Bounds on the spread of a 9a hole in HSOH

HSOH is a chain H–S–O–H′ with dihedral angle τ (0° is cis), with z pointing from S to O and H in the yz plane on the +y side. It has S–H = 1.36 Å, S–O = 1.69 Å, O–H′ = 0.97 Å, ∠HSO = 99°, ∠H′OS = 107° and τ = 92°. Ĥ is the Coulomb Hamiltonian of 10 electrons (16 more are frozen) in 8 orbitals: 9a² 10a² 11a² 12a² 13a² of Hartree–Fock (RHF) in cc-pVDZ, and the 3 virtual combinations closest to the STO-3G space. Its rounded integrals define a finite-basis problem, not the continuum one. Energies are in eV, with totals counted from E(RHF) = −473.520 Eh. The Fock levels are 9a −18.68 (60% on O), 10a −16.55 (53% on O), 11a −15.10 (72% on O), 12a −12.52 (43% on O), 13a −10.16 (91% on S), 14a 8.18 (63% on S), 15a 10.85 and 16a 15.13 (60% on H′). Percentages are uncertified weights of orbitals on atoms and, below, of vectors in excitations i → a of the RHF determinant (only the largest are listed).

ψ is the lowest of 1176 ¹A states (in C₁). An electron is suddenly removed from 9a. Bound the probability F(t) that the ion is left less than t above ψ, from k Lanczos steps on the normalized hole state. Their diagonal and off-diagonal elements a_k and b_k are fixed by its first 2k energy moments (ψ comes from an untimed, verified diagonalization). Bounds are rounded outwards. Widths are taken from the printed bounds; other table entries, intermediate steps and diagnostics use unrounded values.

The 9a spin orbital has occupation 0.9908, and its hole spreads over 2352 ²A states with mean a₁ = 19.239, against Koopmans' 18.68. The variance, b₁² = 4.997², is 23% 9a 11a → 14a, 21% 9a² → 16a and 7.8% 9a 12a → 14a. By Cantelli, F(11) ≤ 4.997²/(4.997² + 8.239²) < 0.270 and F(35) ≥ 15.761²/(4.997² + 15.761²) ≈ 0.908.

With a₂ = 39.192 and b₂ = 11.064, the orthonormal polynomials at t = 23 are p₁ = 3.761/4.997 = 0.7527 and p₂ = (−16.192×0.7527 − 4.997)/11.064 = −1.5532. So a line at 23 can hold at most 1/(1 + 0.7527² + 1.5532²) ≈ 0.252. It does so when the Lanczos matrix is extended to 3×3 with the diagonal element 23 − 11.064×0.7527/(−1.5532) ≈ 28.4, which gives the rounded weights 0.7250 at 17, 0.2514 at 23 and 0.0236 at 46.8. By the Chebyshev–Markov–Stieltjes inequalities, its weight below t, without and with that line, encloses the true one: F(23) is in [0.724, 0.977]. No gap is needed.

The chain goes on with (a, b) = (49.1, 19.8), (56.0, 28.9), …, and 32 steps take 220 ms. The table bounds F(t), and its last row the most that any cell of a fine partition of the energy axis can hold:
t | k = 1 | k = 2 | k = 4 | k = 8 | k = 16 | k = 32
11 | [0, 0.270] | [0, 0.057] | [0, 0.010] | [0, 0.003] | [0, 0.001] | [0, 0.001]
15 | [0, 0.582] | [0, 0.272] | [0, 0.095] | [0, 0.078] | [0.001, 0.062] | [0.015, 0.041]
17 | [0, 0.834] | [0, 0.715] | [0, 0.578] | [0.001, 0.509] | [0.022, 0.250] | [0.039, 0.126]
19 | [0, 0.998] | [0.086, 0.969] | [0.354, 0.940] | [0.423, 0.933] | [0.699, 0.918] | [0.833, 0.907]
21 | [0.110, 1] | [0.515, 0.974] | [0.723, 0.949] | [0.803, 0.938] | [0.878, 0.924] | [0.894, 0.918]
23 | [0.361, 1] | [0.724, 0.977] | [0.818, 0.957] | [0.875, 0.942] | [0.899, 0.931] | [0.909, 0.923]
27 | [0.706, 1] | [0.859, 0.983] | [0.878, 0.975] | [0.909, 0.955] | [0.917, 0.946] | [0.921, 0.942]
35 | [0.908, 1] | [0.923, 0.998] | [0.932, 0.995] | [0.940, 0.990] | [0.951, 0.983] | [0.960, 0.978]
any one line | ≤ 1 | ≤ 0.96 | ≤ 0.92 | ≤ 0.88 | ≤ 0.86 | ≤ 0.83

Diagonalization (uncertified) finds the main lines 0.027 at 15.35 (82% 10a hole), 0.063 at 17.16 (66% 13a² → 14a), 0.031 at 17.47 (62% 12a 13a → 14a) and 0.75 at 18.09 (75% 9a hole). The widest interval left, at t = 17, is 0.16 eV from the line at 17.16. By k = 32, at least 17% of the 9a hole is provably outside its strongest line.

For each hole, the same bounds on F at a window's two ends bound the weight in it:
hole | occupation | a₁ | b₁ | k | heaviest Ritz line | window | weight in it
9a | 0.991 | 19.24 | 5.00 | 32 | 0.824 at 18.01 | 16 to 20 | [0.812, 0.888]
10a | 0.993 | 16.87 | 5.32 | 32 | 0.838 at 15.36 | 13 to 17 | [0.836, 0.856]
11a | 0.991 | 15.54 | 5.71 | 32 | 0.836 at 13.97 | 12 to 16 | [0.836, 0.845]
12a | 0.991 | 12.84 | 5.15 | 32 | 0.860 at 11.46 | 9 to 13 | [0.859, 0.861]
13a | 0.998 | 10.21 | 3.58 | 32 | 0.968 at 9.60 | 8 to 12 | [0.968, 0.969]